Raising a lower bound a few operators at a time: two C–O σ bonds and two lone pairs of formic anhydride with its C2–O3 and O3–C4 bonds stretched to 1.55 Å

Formic anhydride (C₂H₂O₃, SMILES O=COC=O, with its heavy atoms numbered from the left), with its C2–O3 and O3–C4 bonds stretched from 1.36 to 1.55 Å. It lies in the yz plane. We keep 8 electrons in 6 atom-centred combinations of RHF/6-31G orbitals, and freeze the other 30. They are 1 = p(O5), 2 = px(O3), 3 = sp(O3→C4), 4 = sp(C4→O3), 5 = sp(C2→O3), 6 = sp(O3→C2).

Let a_p and b_p remove an up and a down electron from orbital p, and E_pq = a_p†a_q + b_p†b_q. Then H = Σ h_pq E_pq + ½ Σ (pq|rs) (E_pq E_rs − δ_qr E_ps) is defined by these rounded integrals, with h_pq = h_qp and (pq|rs) = (qp|rs) = (rs|pq). Any others are set to zero. That can drop small repulsion integrals, apart from their mean field, which we add to h. With that and the rounding, this H is only a model of the active space. Energies are in millihartree.
h11 = −2676, h22 = −4006, h33 = −4532, h44 = −3167, h55 = −2720, h66 = −4457, h13 = 24, h14 = 104, h15 = 2, h16 = −2, h34 = −343, h35 = −101, h36 = −239, h45 = −22, h46 = −92, h56 = −402
(11|11) = 799, (11|22) = 215, (11|33) = 238, (11|44) = 364, (11|55) = 184, (11|66) = 212, (22|22) = 707, (22|33) = 722, (22|44) = 381, (22|55) = 376, (22|66) = 716, (33|33) = 979, (33|44) = 481, (33|55) = 369, (33|66) = 785, (44|44) = 756, (44|55) = 247, (44|66) = 372, (55|55) = 731, (55|66) = 473, (66|66) = 964
(14|14) = 5, (23|23) = 64, (24|24) = 7, (25|25) = 7, (26|26) = 64, (34|34) = 13, (35|35) = 4, (36|36) = 74, (46|46) = 4, (56|56) = 14
(11|13) = −13, (11|14) = 5, (11|15) = 2, (11|16) = 3, (11|34) = −5, (11|35) = 5, (11|36) = 11, (11|56) = 3, (22|13) = −9, (22|14) = 9, (22|16) = 2, (22|34) = −7, (22|35) = 15, (22|36) = 4, (22|45) = −3, (22|46) = 16, (33|13) = −14, (33|14) = 13, (33|35) = 25, (33|36) = 26, (33|45) = −4, (33|46) = 13, (33|56) = −8, (44|14) = 13, (44|15) = −2, (44|34) = 16, (44|35) = 14, (44|36) = 15, (44|45) = −11, (44|46) = −10, (44|56) = 4, (55|13) = −3, (55|35) = −10, (55|36) = 14, (55|45) = −9, (55|46) = 14, (55|56) = 20, (66|13) = −11, (66|14) = 8, (66|16) = 2, (66|34) = −16, (66|35) = 12, (66|36) = 26, (66|45) = −4, (66|46) = 26, (66|56) = 8
(14|34) = 2, (23|24) = 6, (23|25) = 5, (23|26) = 25, (24|25) = 2, (24|26) = 5, (25|26) = 6, (34|36) = 6, (34|56) = 2, (36|45) = 2, (36|46) = −2, (36|56) = 6

E₀ is the lowest energy of this finite-basis H for N↑ = 4 up and N↓ = 4 down electrons. Write u_p = a_p†a_p and d_p = b_p†b_p for the occupations. ⟨H⟩ is linear in the moments, the expectation values of normal-ordered products, which make up the reduced density matrices (RDMs). As H is real, we can take the state to be real, so that a product and its adjoint have the same moment. We also average every state over exchanging up and down, so that ⟨d1⟩ = ⟨u1⟩ and so on. Minimizing ⟨H⟩ over all values of the moments that meet a chosen set of necessary conditions is a semidefinite program, and gives a lower bound (the variational 2-RDM method, or bootstrap).

The N-representability conditions that we impose are:
- Sum rules: ⟨(N↑ − 4)X⟩ = ⟨(N↓ − 4)X⟩ = 0, where X is 1, a_p†a_q or b_p†b_q.
- Box bounds: a product of occupations has a moment between 0 and 1, and any other moment is within ±0.5.
- ⟨A†A⟩ ≥ 0 for each single operator A that is a product of one or two creators or annihilators.
- The square O†O has ⟨O†O⟩ ≥ 0 for every real combination O of the operators in a chosen basis, so that their moment matrix ⟨A†B⟩ is positive semidefinite. It has a block for each way of changing N↑ and N↓, up to exchanging them: a†a (with b†b and 1), a†b, aa, ba, a†a†, a†b†, a and a†. Complete blocks give the P (pair), Q (hole pair) and G (particle–hole) conditions.

This H is small enough to diagonalize, so we do that first. To make a trial state, we take the main kets of the exact lowest state, and optimize and round their amplitudes. This trial state, which we don't normalize, gives an upper bound. In its kets, pq creates the singlet pair a_p†b_q† + a_q†b_p†, and pp creates a_p†b_p†.
ψ = 200|11 22 33 66⟩ + 191|11 22 34 66⟩ + 185|11 22 33 56⟩ + 155|11 22 34 56⟩ + 113|11 22 44 66⟩ + 110|11 22 33 55⟩ + 78|11 22 34 55⟩ + 78|11 22 44 56⟩ − 68|14 22 33 56⟩ − 68|14 22 33 66⟩ + 62|13 22 44 66⟩ + 53|13 22 44 56⟩ − 43|14 22 33 55⟩ + 34|11 22 44 55⟩ + 29|13 22 44 55⟩ − 23|11 22 33 46⟩ − 21|11 22 35 66⟩ − 18|11 22 33 45⟩ − 16|11 22 45 66⟩ + 14|22 33 44 56⟩ + 14|22 33 44 66⟩ − 10|15 22 44 66⟩ + 9|22 33 44 55⟩ + 8|11 22 36 44⟩ + 8|14 22 35 66⟩ + 7|11 22 36 55⟩ − 6|16 22 33 44⟩ − 5|11 22 33 44⟩ + 5|11 22 35 44⟩ + 5|11 22 46 55⟩ − 5|11 33 44 66⟩ − 5|15 22 33 44⟩ − 5|15 22 33 66⟩ − 5|15 22 34 66⟩ − 4|11 22 55 66⟩ − 4|11 33 55 66⟩ + 4|16 22 33 55⟩ + 4|16 22 34 55⟩ + 4|16 22 44 55⟩ + 3|11 22 36 45⟩ − 3|11 33 44 56⟩ − 3|11 34 55 66⟩ − 3|14 22 36 55⟩
Its energy is U ≈ −18361.256, and its correlation energy, counted from the determinant of its most occupied natural orbitals, is 44. The orbitals hold 1.86, 2.00, 1.33, 0.81, 0.71 and 1.30 electrons, each rounded separately. By the gap we mean U minus the lower bound, and by a gain or loss a rise or fall of the lower bound. We also solve with complete blocks beforehand, and use that bound and E₀ to judge our progress and decide when to stop.

We start from 109 operators, and add 4 by a quick search that, after each solve, takes the candidate with the highest estimated gain per operator. That gives this basis:
Complete blocks: a†a, a†b
Block a†b†: a2†b2†, a3†b3†, a4†b3†, a6†b6†
The bound is then −18368.66.

At each step we look for single operators or small groups that would rule out the current minimizer, and shortlist them, mainly by cheap estimates that use ψ. We try each candidate by solving again, and keep the one that raises the bound most per operator. Those that we show or work through are picked afterwards: the winner, and a sample that favours large gains and violations. Choices are made before rounding, and ties or very near ties are broken arbitrarily. Gains, losses and computed bounds follow from the rounded gaps, so a very small gain or loss shows as zero. Moments, matrix entries, weights and other diagnostics are each rounded from unrounded values, so they can disagree in the last digits, or show as zero when small. Numbers are computed in floating point unless they are called proved. Proved bounds are rounded outwards, and the windows between them come from the printed numbers, as do percentages. By the minimizer we mean the optimal moments, taken near their analytic centre if they aren't unique.

The dual solution is a certificate: it writes ⟨H⟩ as the bound plus nonnegative terms, such as weighted squares. A term's slack is its value in ψ, so the slacks add up to the gap and show where the bound, or ψ, falls short. In a tight certificate, an operator's square can therefore have a large weight only if the operator nearly annihilates ψ. A certificate's split into squares isn't unique, so squares that we quote in different places can come from different splits.

Step 1. The gap is 7.40. We try 27 candidates, and show 12.
Slack in each block or other part of the certificate, leaving out any that rounds to zero: single operators 1.2, a†a 3.6, a†b 1.3, a†b† 1.3.
Terms with most slack, taking at most one from each block: the square of a3†b3† + 0.66 a2†b2† + 0.49 a4†b3† + 0.24 a6†b6† with weight 208 has 1.2; the square of a1†b1† with weight 680 has 1.2; the square of a6†a3 + b6†b3 + 0.59 u3 − 0.76 + … with weight 68 has 1.1.
(a) The minimizer has ⟨u1d1⟩ = 0.840 (0.860 in ψ). For A = a1†b1† and B = a2†b2†,
⟨A†A⟩ = 1 − 2⟨u1⟩ + ⟨u1d1⟩ = 0
⟨A†B⟩ = ⟨a1†b1†b2a2⟩ = −0.0035, ⟨B†B⟩ = 1 − 2⟨u2⟩ + ⟨u2d2⟩ = 0.001
So O = A + 0.8B has ⟨O†O⟩ = −0.0050, against 0.0012 in ψ.
Adding a1†b1† gains 1.40.
(b) The minimizer has ⟨a3†b3†b6a6⟩ = −0.019 (−0.001 in ψ; coefficient 148 in ⟨H⟩, counting every term with this moment). For A = a6†b6†, B = a3†b3†, C = a5†b6† and D = a4†b3†,
⟨A†A⟩ = 1 − 2⟨u6⟩ + ⟨u6d6⟩ = 0.0814
⟨A†B⟩ = ⟨a3†b3†b6a6⟩ = −0.0190, ⟨B†B⟩ = 1 − 2⟨u3⟩ + ⟨u3d3⟩ = 0.068
⟨A†C⟩ = −⟨a5†a6⟩ + ⟨d6a5†a6⟩ = −0.1477, ⟨B†C⟩ = ⟨a3†b3†b6a5⟩ = 0.0046, ⟨C†C⟩ = 1 − ⟨u5⟩ − ⟨u6⟩ + ⟨u5d6⟩ = 0.272
⟨A†D⟩ = ⟨a3†b4†b6a6⟩ = 0.010, ⟨B†D⟩ = −⟨a3†a4⟩ + ⟨d3a3†a4⟩ = −0.124, ⟨C†D⟩ = ⟨a3†b4†b5a6⟩ = 0.016, ⟨D†D⟩ = 1 − ⟨u3⟩ − ⟨u4⟩ + ⟨u3d4⟩ = 0.234
So O = A + 0.9B + 0.5C + 0.4D has ⟨O†O⟩ = −0.011, against 0.0061 in ψ.
Adding a5†b6† gains 0.87.
(c) The minimizer has ⟨u5⟩ = 0.357 (0.353 in ψ) and ⟨u4⟩ = 0.409 (0.404 in ψ). For A = a5†a6† and B = a3†a4†,
⟨A†A⟩ = 1 − ⟨u5⟩ − ⟨u6⟩ + ⟨u5u6⟩ = 0.0022
⟨A†B⟩ = ⟨a3†a4†a6a5⟩ = 0.0037, ⟨B†B⟩ = 1 − ⟨u3⟩ − ⟨u4⟩ + ⟨u3u4⟩ = 0.0027
So O = A − 0.9B has ⟨O†O⟩ = −0.0023, against 0.00054 in ψ.
Adding a3†a4† and a5†a6† gains 0.16.
Gains from other candidates: a1†b1†, a5†b5† and a5†b6† → 2.84; a1†b6† → 0.06; a3†b4† → 0.08; a3†b6† → 0.33; a4†b4†, a5†b5† and a5†b6† → 1.66; a4†b6† → 0.19; a5†b3† → 0.62; a6†b1† → 0.28; a6†b3† → 0.84.
We keep a1†b1†, which puts a pair into p(O5). To see why a1†b1† and a4†b3† go together, note that a1†b1†|22 33 44 56⟩ = −a4†b3†|11 22 34 56⟩. These kets have amplitudes 14 and 155 in ψ, so they cancel in a1†b1† + 0.09 a4†b3†. Its square averages to 0.000059 in ψ, against 0.0017 for a1†b1† alone. The new certificate has a1†b1† in the square of a1†b1† + 0.17 a3†b3† + 0.15 a4†b3† + …, with weight 779.

In tables, O combines the new operators, and perhaps some already in the basis, so that its square has a negative average at the minimizer.

Step 2. The gap is 6.00. We try 28 candidates, and show 7.
The off-diagonal moments that lower the minimizer's energy most, relative to ψ, are ⟨a3†a6⟩ = 0.054 (0.049 in ψ; coefficient −956 in ⟨H⟩), ⟨a3†b3†b6a6⟩ = −0.020 (−0.001 in ψ; coefficient 148 in ⟨H⟩), ⟨a1†a4⟩ = −0.2065 (−0.2035 in ψ; coefficient 416 in ⟨H⟩) and ⟨a2†b2†b6a6⟩ = −0.008 (−0.002 in ψ; coefficient 128 in ⟨H⟩).
The minimizer has ⟨a3†b3†b6a6⟩ = −0.020 (−0.001 in ψ; coefficient 148 in ⟨H⟩). For A = a6†b6†, B = a3†b3†, C = a5†b6† and D = a4†b3†,
⟨A†A⟩ = 1 − 2⟨u6⟩ + ⟨u6d6⟩ = 0.0804
⟨A†B⟩ = ⟨a3†b3†b6a6⟩ = −0.0200, ⟨B†B⟩ = 1 − 2⟨u3⟩ + ⟨u3d3⟩ = 0.069
⟨A†C⟩ = −⟨a5†a6⟩ + ⟨d6a5†a6⟩ = −0.1470, ⟨B†C⟩ = ⟨a3†b3†b6a5⟩ = 0.0043, ⟨C†C⟩ = 1 − ⟨u5⟩ − ⟨u6⟩ + ⟨u5d6⟩ = 0.271
⟨A†D⟩ = ⟨a3†b4†b6a6⟩ = 0.011, ⟨B†D⟩ = −⟨a3†a4⟩ + ⟨d3a3†a4⟩ = −0.126, ⟨C†D⟩ = ⟨a3†b4†b5a6⟩ = 0.017, ⟨D†D⟩ = 1 − ⟨u3⟩ − ⟨u4⟩ + ⟨u3d4⟩ = 0.237
So O = A + 0.8B + 0.5C + 0.3D has ⟨O†O⟩ = −0.011, against 0.0079 in ψ.
Adding a5†b6† gains 0.98.
Other candidates:
add | O | ⟨O†O⟩ | in ψ | gain
a1†a4†, a3†a4†, a5†a6† | a3†a4† − a5†a6† − 0.5 a1†a4† | −0.0032 | 0.00062 | 0.45
a4†b4† | a2†b2† + 0.5 a4†b3† + 0.5 a4†b4† + 0.2 a6†b6† | −0.0036 | 0.0042 | 0.44
a5†b1† | a3†b3† + 0.5 a4†b3† + 0.2 a6†b6† + 0.17 a5†b1† | −0.0011 | 0.0046 | 0.35
a6†b3† | a3†b3† + 0.5 a4†b3† + 0.2 a6†b6† + 0.1 a6†b3† | −0.0019 | 0.0036 | 0.82
a6†b4† | a3†b3† + 0.5 a4†b3† + 0.2 a6†b6† − 0.1 a6†b4† | −0.0017 | 0.0039 | 0.58
a6†b5† | a6†b6† + 0.5 a6†b5† + 0.2 a3†b3† | −0.0033 | 0.0053 | 0.82
We keep a5†b6†, which puts a pair into sp(C2→O3) and sp(O3→C2). The operator a5†b6† + 1.4 a6†b6† puts an electron into the bonding combination of sp(C2→O3) and sp(O3→C2), φ5 + 1.4φ6 (where φ_p is orbital p), which already holds 0.99 up electrons. So its square averages to only 0.019 in ψ, against 0.27 for a5†b6† alone. The new certificate has a5†b6† in the square of a6†b6† + 0.89 a3†b3† + 0.54 a2†b2† + 0.47 a5†b6† + …, with weight 121.

Step 3. The gap is 5.02. We try 27 candidates, and show 12.
Terms with most slack: the square of a6†b6† + 0.98 a3†b3† + 0.83 a2†b2† + 0.56 a1†b1† + … with weight 114 has 0.9; the square of u5 + d5 − 0.94 u4 − 0.94 d4 + … with weight 119 has 0.8.
(a) The minimizer has ⟨a2†b2†b6a3⟩ = −0.007 (0.000 in ψ; coefficient 100 in ⟨H⟩) and ⟨a2†b2†b6a6⟩ = −0.006 (−0.002 in ψ; coefficient 128 in ⟨H⟩). For A = a2†b2†, B = a3†b3†, C = a3†b6† and D = a6†b6†,
⟨A†A⟩ = 1 − 2⟨u2⟩ + ⟨u2d2⟩ = 0.00110
⟨A†B⟩ = ⟨a2†b2†b3a3⟩ = −0.0053, ⟨B†B⟩ = 1 − 2⟨u3⟩ + ⟨u3d3⟩ = 0.070
⟨A†C⟩ = ⟨a2†b2†b6a3⟩ = −0.0069, ⟨B†C⟩ = −⟨a3†a6⟩ + ⟨d3a3†a6⟩ = −0.014, ⟨C†C⟩ = 1 − ⟨u3⟩ − ⟨u6⟩ + ⟨u3d6⟩ = 0.103
⟨A†D⟩ = ⟨a2†b2†b6a6⟩ = −0.0064, ⟨B†D⟩ = ⟨a3†b3†b6a6⟩ = −0.014, ⟨C†D⟩ = −⟨a3†a6⟩ + ⟨d6a3†a6⟩ = −0.015, ⟨D†D⟩ = 1 − 2⟨u6⟩ + ⟨u6d6⟩ = 0.082
So O = A + 0.1B + 0.1C + 0.1D has ⟨O†O⟩ = −0.00093, against 0.0013 in ψ.
Adding a3†b6† gains 0.67.
(b) The minimizer has ⟨a3†a4†a6a5⟩ = 0.0038 (0.0022 in ψ; coefficient −8 in ⟨H⟩) and ⟨u5⟩ = 0.3559 (0.3528 in ψ). For A = a3†a4† and B = a5†a6†,
⟨A†A⟩ = 1 − ⟨u3⟩ − ⟨u4⟩ + ⟨u3u4⟩ = 0.0028
⟨A†B⟩ = ⟨a3†a4†a6a5⟩ = 0.0038, ⟨B†B⟩ = 1 − ⟨u5⟩ − ⟨u6⟩ + ⟨u5u6⟩ = 0.0025
So O = A − B has ⟨O†O⟩ = −0.0023, against 0.00053 in ψ.
Adding a3†a4† and a5†a6† gains 0.14.
Gains from other candidates: a1†b5† → 0.40; a1†b6† → 0.28; a3†b6† and a6†b3† → 1.05; a4†b4† → 0.45; a4†b4† and a5†b5† → 0.99; a4†b4†, a5†b5† and a6†b5† → 1.16; a5†b3† → 0.39; a5†b5† → 0.46; a6†b3† → 0.59; a6†b4† → 0.43.
We keep a3†b6†, which puts a pair into sp(O3→C4) and sp(O3→C2).

Step 4. The gap is 4.35. We try 26 candidates, and show 11.
(a) The minimizer has ⟨u5⟩ = 0.3555 (0.3528 in ψ) and ⟨a3†a4†a6a5⟩ = 0.0035 (0.0022 in ψ; coefficient −8 in ⟨H⟩). For A = a3†a4† and B = a5†a6†,
⟨A†A⟩ = 1 − ⟨u3⟩ − ⟨u4⟩ + ⟨u3u4⟩ = 0.0025
⟨A†B⟩ = ⟨a3†a4†a6a5⟩ = 0.0035, ⟨B†B⟩ = 1 − ⟨u5⟩ − ⟨u6⟩ + ⟨u5u6⟩ = 0.0023
So O = A − B has ⟨O†O⟩ = −0.0022, against 0.00053 in ψ.
Adding a3†a4† and a5†a6† gains 0.12.
(b) The minimizer has ⟨a3†b3†b6a6⟩ = −0.011 (−0.001 in ψ; coefficient 148 in ⟨H⟩). For A = a3†b3†, B = a4†b3†, C = a6†b3† and D = a6†b6†,
⟨A†A⟩ = 1 − 2⟨u3⟩ + ⟨u3d3⟩ = 0.06924
⟨A†B⟩ = −⟨a3†a4⟩ + ⟨d3a3†a4⟩ = −0.12600, ⟨B†B⟩ = 1 − ⟨u3⟩ − ⟨u4⟩ + ⟨u3d4⟩ = 0.2359
⟨A†C⟩ = −⟨a3†a6⟩ + ⟨d3a3†a6⟩ = −0.0130, ⟨B†C⟩ = −⟨a4†a6⟩ + ⟨d3a4†a6⟩ = 0.0026, ⟨C†C⟩ = 1 − ⟨u3⟩ − ⟨u6⟩ + ⟨u3d6⟩ = 0.102
⟨A†D⟩ = ⟨a3†b3†b6a6⟩ = −0.0114, ⟨B†D⟩ = ⟨a3†b4†b6a6⟩ = 0.0056, ⟨C†D⟩ = −⟨a3†a6⟩ + ⟨d6a3†a6⟩ = −0.014, ⟨D†D⟩ = 1 − 2⟨u6⟩ + ⟨u6d6⟩ = 0.082
So O = A + 0.53B + 0.1C + 0.1D has ⟨O†O⟩ = −0.00051, against 0.0012 in ψ.
Adding a6†b3† gains 0.38.
Gains from other candidates: a1†b3† → 0.04; a3†b4† → 0.23; a3†b5† → 0.10; a4†b4† → 0.31; a4†b4† and a5†b5† → 0.72; a5†b1† → 0.19; a5†b5† → 0.30; a6†b1† → 0.12; a6†b5† → 0.36.
We keep a6†b3†, which puts a pair into sp(O3→C4) and sp(O3→C2). The new certificate has a6†b3† in the square of a6†b6† + 0.91 a3†b3† + 0.76 a2†b2† + 0.14 a6†b3† + …, with weight 156, and its cross terms with a6†b3† supply 44 of the coefficient 104 of ⟨d6a3†a6⟩ in ⟨H⟩.

Step 5. The gap is 3.97. We try 24 candidates, and show 7.
Slack by part: a†a 2.65, a†b 0.71, a†b† 0.61.
(a) The minimizer has ⟨a1†b4†b2a2⟩ = −0.0046 (−0.0020 in ψ; coefficient 0 in ⟨H⟩) and ⟨a2†b2†b6a6⟩ = −0.0054 (−0.0023 in ψ; coefficient 128 in ⟨H⟩). For A = a2†b2†, B = a4†b1† and C = a6†b6†,
⟨A†A⟩ = 1 − 2⟨u2⟩ + ⟨u2d2⟩ = 0.000879
⟨A†B⟩ = ⟨a1†b4†b2a2⟩ = −0.00460, ⟨B†B⟩ = 1 − ⟨u1⟩ − ⟨u4⟩ + ⟨u1d4⟩ = 0.0450
⟨A†C⟩ = ⟨a2†b2†b6a6⟩ = −0.00540, ⟨B†C⟩ = ⟨a1†b4†b6a6⟩ = −0.0081, ⟨C†C⟩ = 1 − 2⟨u6⟩ + ⟨u6d6⟩ = 0.082
So O = A + 0.1B + 0.08C has ⟨O†O⟩ = −0.000060, against 0.00037 in ψ.
Adding a4†b1† gains 0.03.
(b) The minimizer has ⟨a2†b2†b5a5⟩ = −0.016 (−0.005 in ψ; coefficient 14 in ⟨H⟩). For A = a2†b2†, B = a5†b6†, C = a5†b5† and D = a4†b4†,
⟨A†A⟩ = 1 − 2⟨u2⟩ + ⟨u2d2⟩ = 0.0009
⟨A†B⟩ = ⟨a2†b2†b6a5⟩ = 0.0111, ⟨B†B⟩ = 1 − ⟨u5⟩ − ⟨u6⟩ + ⟨u5d6⟩ = 0.2704
⟨A†C⟩ = ⟨a2†b2†b5a5⟩ = −0.0164, ⟨B†C⟩ = −⟨a5†a6⟩ + ⟨d5a5†a6⟩ = −0.3144, ⟨C†C⟩ = 1 − 2⟨u5⟩ + ⟨u5d5⟩ = 0.372
⟨A†D⟩ = ⟨a2†b2†b4a4⟩ = −0.014, ⟨B†D⟩ = ⟨a4†b4†b6a5⟩ = −0.008, ⟨C†D⟩ = ⟨a4†b4†b5a5⟩ = −0.010, ⟨D†D⟩ = 1 − 2⟨u4⟩ + ⟨u4d4⟩ = 0.31
So O = A + 0.5B + 0.43C + 0.07D has ⟨O†O⟩ = −0.0025, against 0.0021 in ψ.
Adding a4†b4† and a5†b5† gains 0.56, and separately they gain 0.27 and 0.16.
Gains from other candidates: a1†a4†, a3†a4† and a5†a6† → 0.30; a3†b5† → 0.07; a4†b4† → 0.27; a4†b6† → 0.05; a6†b4† → 0.04.
We keep a4†b4† and a5†b5†. The operator a5†b5† + 1.4 a5†b6† puts an electron into the bonding combination of sp(C2→O3) and sp(O3→C2), φ5 + 1.4φ6, which already holds 0.99 down electrons. So its square averages to only 0.022 in ψ, against 0.38 for a5†b5† alone. The new certificate has a5†b5† in the square of a5†b6† + 0.76 a6†b6† + 0.51 a5†b5† + 0.21 a4†b3† + …, with weight 164.

Step 6. The gap is 3.41. We try 21 candidates, and show 7.
Terms with most slack: the square of u4 + d4 + 0.74 u1 − 2.65 + … with weight 63 has 0.6; the square of a2†b2† + 0.66 a6†b6† + 0.51 a3†b3† + 0.45 a5†b6† + … with weight 287 has 0.35.
Off the diagonal, the energy is lowered most by ⟨a1†a4⟩ = −0.2065 (−0.2035 in ψ; coefficient 416 in ⟨H⟩), ⟨a3†b3†b6a6⟩ = −0.008 (−0.001 in ψ; coefficient 148 in ⟨H⟩), ⟨a3†b6†b3a6⟩ = −0.007 (−0.002 in ψ; coefficient 148 in ⟨H⟩) and ⟨a3†a6⟩ = 0.0498 (0.0492 in ψ; coefficient −956 in ⟨H⟩).
add | O | ⟨O†O⟩ | in ψ | gain
a3†a4†, a5†a6† | a3†a4† − a5†a6† | −0.0024 | 0.00053 | 0.11
a1†b5† | a2†b2† + 0.7 a1†b1† − 0.2 a1†b5† + 0.1 a3†b6† + 0.04 a5†b5† | −0.00028 | 0.00068 | 0.02
a1†b6† | a2†b2† + 0.9 a1†b1† + 0.6 a1†b6† + 0.3 a3†b6† + 0.1 a6†b6† | −0.0011 | 0.0016 | 0.17
a4†b1† | a1†b1† − a4†b1† + 0.6 a4†b4† + 0.31 a4†b3† | −0.0010 | 0.00082 | 0.06
a4†b5† | a2†b2† + 0.8 a1†b1† + 0.2 a3†b6† − 0.1 a4†b5† + 0.04 a5†b5† | −0.00053 | 0.0010 | 0.13
a5†b3† | a1†b1† + a2†b2† + 0.5 a6†b3† + 0.37 a5†b3† | −0.0011 | 0.0020 | 0.14
a5†b4† | a2†b2† + 0.8 a1†b1† + 0.2 a6†b3† − 0.1 a5†b4† + 0.04 a5†b5† | −0.00053 | 0.0010 | 0.14
We keep a1†b6†, which puts a pair into p(O5) and sp(O3→C2). The operator a1†b6† + 0.4 a3†b6† puts an electron into the combination of orbitals φ1 + 0.4φ3, which already holds 0.99 up electrons. So its square averages to only 0.0030 in ψ, against 0.028 for a1†b6† alone. The new certificate has a1†b6† in the square of a6†b6† + 0.94 a1†b1† + 0.86 a5†b6† + 0.28 a1†b6† + 0.25 a3†b6† + …, with weight 166.

Step 7. The gap is 3.24. We try 26 candidates, and show 12.
(a) The minimizer has ⟨a3†a4†a6a5⟩ = 0.0034 (0.0022 in ψ; coefficient −8 in ⟨H⟩) and ⟨u4⟩ = 0.4057 (0.4039 in ψ). For A = a3†a4†, B = a5†a6† and C = a1†a4†,
⟨A†A⟩ = 1 − ⟨u3⟩ − ⟨u4⟩ + ⟨u3u4⟩ = 0.0024
⟨A†B⟩ = ⟨a3†a4†a6a5⟩ = 0.0034, ⟨B†B⟩ = 1 − ⟨u5⟩ − ⟨u6⟩ + ⟨u5u6⟩ = 0.0021
⟨A†C⟩ = −⟨a1†a3⟩ + ⟨u4a1†a3⟩ = 0.0011, ⟨B†C⟩ = ⟨a1†a4†a6a5⟩ = 0.0005, ⟨C†C⟩ = 1 − ⟨u1⟩ − ⟨u4⟩ + ⟨u1u4⟩ = 0.000
So O = A − 0.9B − 0.4C has ⟨O†O⟩ = −0.0025, against 0.00047 in ψ.
Adding a1†a4†, a3†a4† and a5†a6† gains 0.17.
(b) The minimizer has ⟨u1d1⟩ = 0.852 (0.860 in ψ) and ⟨a1†a4⟩ = −0.2064 (−0.2035 in ψ; coefficient 416 in ⟨H⟩). For A = a1†b1†, B = a1†b4†, C = a2†b2† and D = a4†b4†,
⟨A†A⟩ = 1 − 2⟨u1⟩ + ⟨u1d1⟩ = 0.00119
⟨A†B⟩ = −⟨a1†a4⟩ + ⟨d1a1†a4⟩ = 0.00760, ⟨B†B⟩ = 1 − ⟨u1⟩ − ⟨u4⟩ + ⟨u1d4⟩ = 0.0443
⟨A†C⟩ = ⟨a1†b1†b2a2⟩ = −0.00082, ⟨B†C⟩ = ⟨a1†b4†b2a2⟩ = −0.00366, ⟨C†C⟩ = 1 − 2⟨u2⟩ + ⟨u2d2⟩ = 0.0009
⟨A†D⟩ = ⟨a1†b1†b4a4⟩ = 0.0189, ⟨B†D⟩ = −⟨a1†a4⟩ + ⟨d4a1†a4⟩ = 0.1174, ⟨C†D⟩ = ⟨a2†b2†b4a4⟩ = −0.0113, ⟨D†D⟩ = 1 − 2⟨u4⟩ + ⟨u4d4⟩ = 0.314
So O = A − 0.9B + 0.7C + 0.3D has ⟨O†O⟩ = −0.0012, against 0.00074 in ψ.
Adding a1†b4† gains 0.09.
Gains from other candidates: a1†a2† and a2†a3† → 0.02; a1†a2† and a2†a6† → 0.02; a3†a4† and a5†a6† → 0.10; a3†a5† and a5†a6† → 0.03; a4†a6† and a5†a6† → 0.00; a1†b3† → 0.04; a3†b5† → 0.04; a4†b1† → 0.09; a5†b4† → 0.08; a6†b1† → 0.02.
We keep a1†b4†, which puts a pair into p(O5) and sp(C4→O3). The operator a1†b4† − 0.3 a4†b4† puts an electron into the bonding combination of p(O5) and sp(C4→O3), φ1 − 0.3φ4, which already holds 1.00 up electrons. So its square averages to only 0.0016 in ψ, against 0.042 for a1†b4† alone. The new certificate has a1†b4† in the square of a1†b1† − 0.58 a1†b4† + 0.49 a4†b3† + 0.4 a4†b4† + …, with weight 190, and its cross terms with a1†b4† supply 311 of the coefficient 416 of ⟨a1†a4⟩ in ⟨H⟩.

Step 8. The gap is 3.15. We try 19 candidates.
As a check, we then solve for each operator not yet in block a†b†, with these gains: a1†b2† → 0.00; a1†b3† → 0.03; a1†b5† → 0.03; a2†b1† → 0.00; a2†b3† → 0.00; a2†b4† → 0.00; a2†b5† → 0.00; a2†b6† → 0.00; a3†b1† → 0.03; a3†b2† → 0.00; a3†b4† → 0.06; a3†b5† → 0.05; a4†b1† → 0.03; a4†b2† → 0.00; a4†b5† → 0.05; a4†b6† → 0.04; a5†b1† → 0.05; a5†b2† → 0.00; a5†b3† → 0.10; a5†b4† → 0.08; a6†b1† → 0.02; a6†b2† → 0.00; a6†b4† → 0.03; a6†b5† → 0.04.
The best of these is also the best of our candidates. We keep a5†b3†, which puts a pair into sp(O3→C4) and sp(C2→O3). The operator a5†b3† + 1.4 a6†b3† puts an electron into the bonding combination of sp(C2→O3) and sp(O3→C2), φ5 + 1.4φ6, which already holds 0.99 up electrons. So its square averages to only 0.011 in ψ, against 0.23 for a5†b3† alone.

Step 9. The gap is 3.05. We try 33 candidates, and show 5.
Gains from some candidates: a1†a4† and a3†a4† → 0.02; a1†a4†, a3†a4† and a5†a6† → 0.14; a1†b3† → 0.04; a3†b4† → 0.05; a6†b5† → 0.05.
A larger group can help where its members can't. So when progress is slow, we may also add many of a block's operators at once, and repeatedly drop those that the certificate needs least. Of the groups along the way that are small enough for one step (never over 14) and keep over 15% of the gain that the pruning starts with, we take the one that gains most per operator. Blocks that are hardly violated or lack fewer than four operators are left out. A dash means that the operators added gain too little to be worth pruning, or that pruning left no such group.
block | lowest eigenvalue if complete | missing operators | gain from all | group left by pruning | its gain | per operator
ba | −0.0071 | 36 | 0.43 | b1a1, b4a1, b2a2, b1a3, b3a3, b4a3, b6a3, b1a4, b3a4, b4a4, b3a6, b5a6, b6a6 | 0.34 | 0.026
a†a† | −0.0014 | 15 | 0.40 | a1†a4†, a3†a4†, a3†a5†, a5†a6† | 0.20 | 0.050
a†b† | −0.0015 | 23 | 0.31 | a3†b4†, a6†b5† | 0.10 | 0.050
We keep a1†a4†, a3†a4†, a3†a5† and a5†a6†.

Step 10. The gap is 2.854. We try 20 candidates, and show 7.
Slack by part: a†a 1.87, a†b 0.44, a†a† 0.11, a†b† 0.43.
add | O | ⟨O†O⟩ | in ψ | gain
a1†a3† | a1†a3† + 0.8 a5†a6† | −0.00084 | 0.00041 | 0.053
a4†a5† | a5†a6† − 0.2 a3†a5† − 0.08 a4†a5† | −0.000091 | 0.00014 | 0.039
a3†b1† | a3†b1† + 0.7 a5†b6† + 0.6 a5†b5† + 0.5 a4†b4† − 0.4 a3†b3† − 0.2 a6†b3† | −0.00045 | 0.0017 | 0.023
a3†b4† | a5†b6† + 0.8 a6†b6† − 0.66 a3†b4† + 0.6 a4†b3† + 0.5 a5†b5† | −0.0010 | 0.0011 | 0.064
a5†b1† | a1†b1† + 0.4 a5†b1† + 0.33 a5†b3† + 0.23 a6†b3† − 0.1 a6†b6† − 0.06 a4†b4† | −0.00022 | 0.00041 | 0.021
a5†b4† | a2†b2† + 0.1 a1†b4† − 0.07 a5†b3† − 0.06 a5†b4† + 0.04 a5†b5† | −0.000055 | 0.00031 | 0.010
a6†b5† | a6†b5† − 0.66 a5†b6† − 0.6 a4†b3† + 0.6 a6†b6† − 0.5 a4†b4† − 0.1 a5†b3† | −0.0011 | 0.0012 | 0.073
We keep a6†b5†, which puts a pair into sp(C2→O3) and sp(O3→C2). Note that a6†b5†|11 22 34 56⟩ = a5†b6†|11 22 34 56⟩. So this ket of ψ is annihilated by a6†b5† − a5†b6†. Its square averages to 0.0054 in ψ, against 0.27 for a6†b5† alone. The new certificate has a6†b5† in the square of a5†b6† + 0.96 a3†b3† + 0.67 a6†b6† − 0.57 a6†b5† + …, with weight 138.

Steps 11 and 12, showing only what we keep:
step | gap | add | O | ⟨O†O⟩ | in ψ | gain
11 | 2.781 | a1†a3† | a1†a3† + 0.8 a5†a6† | −0.00089 | 0.00041 | 0.055
12 | 2.726 | a4†a6† | a5†a6† − 0.9 a3†a4† − 0.3 a3†a5† + 0.3 a4†a6† | −0.00049 | 0.00011 | 0.072

Step 13. The gap is 2.654. We try 22 candidates, and show 4.
Gains from some candidates: a3†a6† → 0.009; a4†a5† → 0.020; a1†b3† → 0.029; a3†b1† → 0.028.
We again try pruning whole blocks.
block | lowest eigenvalue if complete | missing operators | gain from all | group left by pruning | its gain | per operator
ba | −0.010 | 36 | 0.651 | b1a1, b4a1, b2a2, b1a3, b3a3, b4a3, b6a3, b1a4, b3a4, b4a4, b5a5, b6a5, b5a6, b6a6 | 0.543 | 0.039
a†a† | −0.00054 | 9 | 0.070 | – | – | –
a†b† | −0.0017 | 22 | 0.204 | a1†b5†, a4†b5†, a5†b4†, a6†b4† | 0.103 | 0.026
We keep b1a1, b4a1, b2a2, b1a3, b3a3, b4a3, b6a3, b1a4, b3a4, b4a4, b5a5, b6a5, b5a6 and b6a6.

At step 11 we also tried adding many operators at once and pruning them, but got no better small group. With 30 operators added, the bound is −18363.367 and the gap is 2.111. We stop here to keep the program small.

Gains from completing one block: aa → 0.000; ba → 0.108; a†a† → 0.146; a†b† → 0.346.
Completing every block, which gives all of P, Q and G, would leave a gap of 1.529. Adding the T1 and T2 conditions as well, ⟨O†O + OO†⟩ ≥ 0 for every cubic O, would leave 0.301.

To see which of the first 12 choices still matter, we take each out of the final basis in turn:
operators | gain when added | loss if removed now
a1†b1† | 1.40 | 1.35
a5†b6† | 0.98 | 0.305
a3†b6† | 0.67 | 0.132
a6†b3† | 0.38 | 0.061
a4†b4†, a5†b5† | 0.56 | 0.288
a1†b6† | 0.17 | 0.063
a1†b4† | 0.09 | 0.089
a5†b3† | 0.10 | 0.084
a1†a4†, a3†a4†, a3†a5†, a5†a6† | 0.20 | 0.520
a6†b5† | 0.073 | 0.132
a1†a3† | 0.055 | 0.077
a4†a6† | 0.072 | 0.079

Call an orbital full if it holds over 1.5 electrons in ψ, empty if under 0.5, and otherwise half-full. This is what the bound loses when a whole class of operators is taken out of the basis, leaving aside the constant and any linear operators:
takes electrons from | puts them into | operators | loss
full | full | 12 | 5.40
half-full | full | 24 | 16.44
full | half-full | 24 | 17.00
half-full | half-full | 48 | 523
full, full | – | 2 | 0.194
full, half-full | – | 3 | 0.173
half-full, half-full | – | 9 | 0.543
– | full, half-full | 4 | 0.388
– | half-full, half-full | 14 | 5.32
– | full, full | 2 | 2.84

The sum-of-squares certificate for the conditions that we chose, rounded to rational numbers and verified in exact arithmetic, proves E₀ ≥ −18363.367. These are some of its main squares:
weight | operator | slack
354 | u4 + 0.58 a3†a4 + 0.47 u1 − 0.99 + … | 0.18
335 | d5 + 0.62 u5 + 0.6 a6†a5 − 0.77 + … | 0.22
257 | d4 − 0.56 u5 + 0.5 b3†b4 − 0.47 + … | 0.10
247 | a5†b6† − 0.56 a6†b5† + 0.51 a3†b3† + 0.46 a6†b6† + … | 0.08
231 | d6 − 0.63 b6†b5 − 0.46 u5 − 0.36 u3 + … | 0.09
198 | u6 − 0.56 d3 − 0.41 a6†a5 + 0.4 u5 + … | 0.13

With the trial state, we have proved −18363.367 ≤ E₀ ≤ −18361.255, a window of 2.112, or 4.8% of ψ's correlation energy. Our earlier diagonalization gave E₀ ≈ −18361.548, so the lower bound is off by 1.819 and the upper by 0.293.